Model of an ion on a combination sideband and a blue sideband: bounds on ⟨a†a⟩

A doublet (σz = ±1, σ₊ = σ₋† = |↑⟩⟨↓|) couples to untruncated oscillators a and b. In units of a's quantum,
H = a†a + b†b + σz + 0.6(abσ₊ + a†b†σ₋) + 1.5(a†σ₊ + aσ₋).
Enclose ⟨a†a⟩ in the lowest of the states that H connects to |0,0,↓⟩ (no quanta in a, none in b).

Bounds are rounded outwards (lower ones down, upper ones up), and pivots are rounded down. Widths come from the printed numbers.

abσ₊ annihilates |0,0,↓⟩, and a†σ₊ and a†b†σ₋ alternately generate |0,0,↓⟩, |1,0,↑⟩, |2,1,↓⟩, |3,1,↑⟩, |4,2,↓⟩, …. In this chain d(n) = ⟨n|H|n⟩ and β(n) = ⟨n−1|H|n⟩², counting sites from 0.
|2j,j,↓⟩: d(2j) = 2j + j − 1 = 3j − 1, β(2j) = 0.36j(2j).
|2j+1,j,↑⟩: d(2j+1) = (2j+1) + j + 1 = 3j + 2, β(2j+1) = 2.25(2j+1).
Thus d = −1, 2, 2, 5, 5, 8, 8, 11, … and β = 0, 2.25, 0.72, 6.75, 2.88, 11.25, 6.48, 15.75, ….

The lowest state is a trial state for H + εa†a, whose lowest level therefore obeys E(ε) ≤ E(0) + ε⟨a†a⟩. So E(0) is needed from above, and E(±ε) from below. The state ψ = (200, −89, 29, −12, 4, −1) has Σψ² = 48923 and Σdψ² = −40000 + 15842 + 1682 + 720 + 80 + 8 = −21668, and the links subtract 2(17800√2.25 + 2581√0.72 + 348√6.75 + 48√2.88 + 4√11.25) ≥ 59778.1, so ⟨H⟩ ≤ (−21668 − 59778.1)/48923 ≤ −1.6647. Its own value of a†a, (7921 + 1682 + 432 + 64 + 5)/48923 ≈ 0.207, is no bound.

For ε = 0.05, d(2j) = 3.1j − 1 and d(2j+1) = 3.1j + 2.05. For any weight q > 0, a link can lower the energy by at most qψ(n)² + (β/q)ψ(n−1)², by a completed square. So H ≥ diag R, with R(n) = d(n) − q(n) − β(n+1)/q(n+1) and q(0) = 0. The weights q(2j) = 2j and q(2j+1) = 2j+1 give
R(2j) = 3.1j − 1 − 2j − 2.25 = 1.1j − 3.25,
R(2j+1) = 3.1j + 2.05 − (2j+1) − 0.36(j+1) = 0.74j + 0.69.
Beyond site 5, R(n) ≥ R(6) = 0.05 ≥ x = −1.6549, so there the pivots of H − x, eliminated inwards by p(n) = d(n) − x − β(n+1)/p(n+1), are at least q(n). From q(6) = 6, rounding down:
p(5): 9.9049 − 6.48/6 → 8.8249
p(4): 6.8549 − 11.25/8.8249 → 5.58
p(3): 6.8049 − 2.88/5.58 → 6.2887
p(2): 3.7549 − 6.75/6.2887 → 2.6815
p(1): 3.7049 − 0.72/2.6815 → 3.4363
p(0): 0.6549 − 2.25/3.4363 → 0.0001
All are positive, so E(0.05) ≥ −1.6549.

For ε = −0.05, d(2j) = 2.9j − 1 and d(2j+1) = 2.9j + 1.95. The same q gives R(2j) = 0.9j − 3.25 and R(2j+1) = 0.54j + 0.59. Beyond site 5, R(n) ≥ R(6) = −0.55 ≥ x = −1.6756, and from q(6) = 6:
p(5): 9.4256 − 6.48/6 → 8.3456
p(4): 6.4756 − 11.25/8.3456 → 5.1275
p(3): 6.5256 − 2.88/5.1275 → 5.9639
p(2): 3.5756 − 6.75/5.9639 → 2.4437
p(1): 3.6256 − 0.72/2.4437 → 3.3309
p(0): 0.6756 − 2.25/3.3309 → 0.0001
So E(−0.05) ≥ −1.6756.

Hence ⟨a†a⟩ ≥ (−1.6549 + 1.6647)/0.05 = 0.196 and ⟨a†a⟩ ≤ (−1.6647 + 1.6756)/0.05 = 0.218. With more digits in the energies, and ⟨a†a⟩ ≈ 0.207 as the scale:
last site kept | ε | lower | upper | width/⟨a†a⟩
2 | ±0.1 | −0.24 | 0.82 | 5.1
2 | ±0.01 | −4.8 | 5.4 | 49
2 | ±0.001 | −51 | 51 | 493
5 | ±0.1 | 0.197 | 0.219 | 0.11
5 | ±0.01 | 0.201 | 0.213 | 0.058
5 | ±0.001 | 0.161 | 0.253 | 0.44
10 | ±0.1 | 0.197 | 0.218 | 0.10
10 | ±0.01 | 0.2059 | 0.2080 | 0.010
10 | ±0.001 | 0.20683 | 0.20704 | 0.0010

The curvature −E″(0) ≈ 0.20 adds about 0.20|ε| to the width at small ε, while errors in the energies are divided by |ε|. From the row with last site 10 and ε = ±0.001, 0.20683 ≤ ⟨a†a⟩ ≤ 0.20704.